A one-dimensional complex A₂BC with contact forces

The real line holds two bosons A of mass 4 and charge −1, one particle B of mass 1 and charge −1 and one particle C of mass 1 and charge 4. H = Σpᵢ²/2mᵢ + Σgᵢⱼδ(xᵢ − xⱼ) over six pairs (ħ = 1), with the charges' products g(AA) = 1, g(AB) = 1, g(AC) = −4 and g(BC) = −4. Is A₂BC stable, and where is the bottom E of its spectrum?

Decimal bounds are rounded outwards (lower ones down, upper ones up). Percentages come from the printed bounds.

A pair of reduced mass μ has the cusp exp(−κ|x|), with κ = −μg: κ(AA) = −1 × 2 = −2, κ(AB) = −1 × 4/5 = −4/5, κ(AC) = 4 × 4/5 = 16/5 and κ(BC) = 4 × 1/2 = 2. So AC is bound at −½ × 16/5 × 4 = −32/5 and BC is bound at −½ × 2 × 4 = −4.

Hall–Post: the internal kinetic energy is the sum of the pairs' relative ones with weights (mᵢ + mⱼ)/10, and each weight divides that pair's energy. Dropping the AA and AB repulsion leaves E ≥ −2 × (32/5)/(1/2) − 4/(1/5) = −228/5 = −45.6000.

Barta: E is at least the least Hψ/ψ of any positive ψ. The product ψ of the six cusps cancels every δ, and decays in each gap at the rate a = Σκ of the pairs spanning it. With vᵢ = −∂ᵢ ln ψ/mᵢ, the six orderings up to reflection have
ordering | a | v | Hψ/ψ = −Σ½mv² | probability
AABC | 2/5, 24/5, 42/5 | −1/10, −11/10, −18/5, 42/5 | −1/50 − 121/50 − 162/25 − 882/25 = −221/5 | 1/110
AACB | 2/5, 24/5, 2/5 | −1/10, −11/10, 22/5, 2/5 | −1/50 − 121/50 − 242/25 − 2/25 = −61/5 | 21/110
ABAC | 2/5, 12/5, 42/5 | −1/10, −2, −3/2, 42/5 | −1/50 − 2 − 9/2 − 882/25 = −209/5 | 1/55
ABCA | 2/5, 12/5, 2/5 | −1/10, −2, 2, 1/10 | −1/50 − 2 − 2 − 1/50 = −101/25 | 21/55
ACAB | 2/5, 12/5, 2/5 | −1/10, −2, 1/2, 2/5 | −1/50 − 2 − 1/2 − 2/25 = −13/5 | 21/55
BAAC | 2/5, 12/5, 42/5 | −2/5, −1/2, −3/2, 42/5 | −2/25 − 1/2 − 9/2 − 882/25 = −1009/25 | 1/55
The least value, in AABC, proves E ≥ −221/5 = −44.2000. The probabilities go as 1/Πa, and averaging gives E ≤ −169/25 = −6.7600.

The v need not be a gradient. Squaring ∂ᵢ + mᵢvᵢ proves E ≥ −max Σ½mv² whenever the separation speeds of two neighbours, before and after their exchange, add up to at least −2g: −2 for AA, −2 for AB, 8 for AC and 8 for BC. The optimum rounds to this, with v reversed and negated in mirror images.
ordering | v | Σ½mv²
AABC | 0, −0.37, −3.44, 4.92 | 18.2938
AACB | −0.43, −1.43, 3.9, 3.54 | 18.3304
ABAC | −0.04, −1.92, −0.85, 5.48 | 18.3066
ABCA | −1.26, −3.61, 0.39, 2.06 | 18.2545
ACAB | −2.13, −0.87, 1.8, 2.15 | 18.2435
BAAC | −0.07, −0.19, −1.19, 5.55 | 18.3081
In BAAC, for instance, BA has −0.12 − 1.88 = −2 with ABAC, AA has 2 × (−1) = −2 and AC has 6.74 + 1.26 = 8 with BACA. Hence E ≥ −18.3304.

For an upper bound, let the rate in a gap depend freely on the two groups that it separates: a = 3.8 for A–ABC, 1.8 for B–A₂C, 6.6 for C–A₂B, 5.9 for A₂–BC and 5.2 for AB–AC.
ordering | probability | v | Σ½mv² | contacts Σga
AABC | 0.0698 | −0.95, −0.525, −0.7, 6.6 | 24.38 | 3.8 + 5.9 − 26.4 = −16.7
AACB | 0.2559 | −0.95, −0.525, 4.1, 1.8 | 12.38 | 3.8 − 23.6 − 7.2 = −27
ABAC | 0.0792 | −0.95, −1.4, −0.35, 6.6 | 24.81 | 3.8 + 5.2 − 26.4 = −17.4
ABCA | 0.1375 | −0.95, −1.4, 1.4, 0.95 | 5.570 | 3.8 − 20.8 − 15.2 = −32.2
ACAB | 0.2904 | −0.95, −1.4, 0.85, 1.8 | 5.850 | −15.2 − 20.8 + 1.8 = −34.2
BAAC | 0.1672 | −1.8, −0.85, −0.35, 6.6 | 25.09 | 1.8 + 5.2 − 26.4 = −19.4
The unrounded entries give E ≤ −13.5617, and sums of 3, 8 and 24 such functions, with identical particles told apart and then symmetrized, give −13.9508, −14.4540 and −14.6538 (1.1 s).

Against E ≤ −14.6538, relative gaps are 211% for Hall–Post, 202% for Barta and 25% for the unrounded v, whose bound is −18.2954 (10 ms). Dropping the AA repulsion lowers that to −19.489. Dropping the AB repulsion lowers that to −20.327.

The same bound on the fragments gives thresholds of at least −14.8158 for B + A₂C, at least −10.5790 for A + ABC, −32/5 for AB + AC, −4 for A₂ + BC and 0 for C + A₂B. The upper bound is not below the value for B + A₂C, so stability is left open.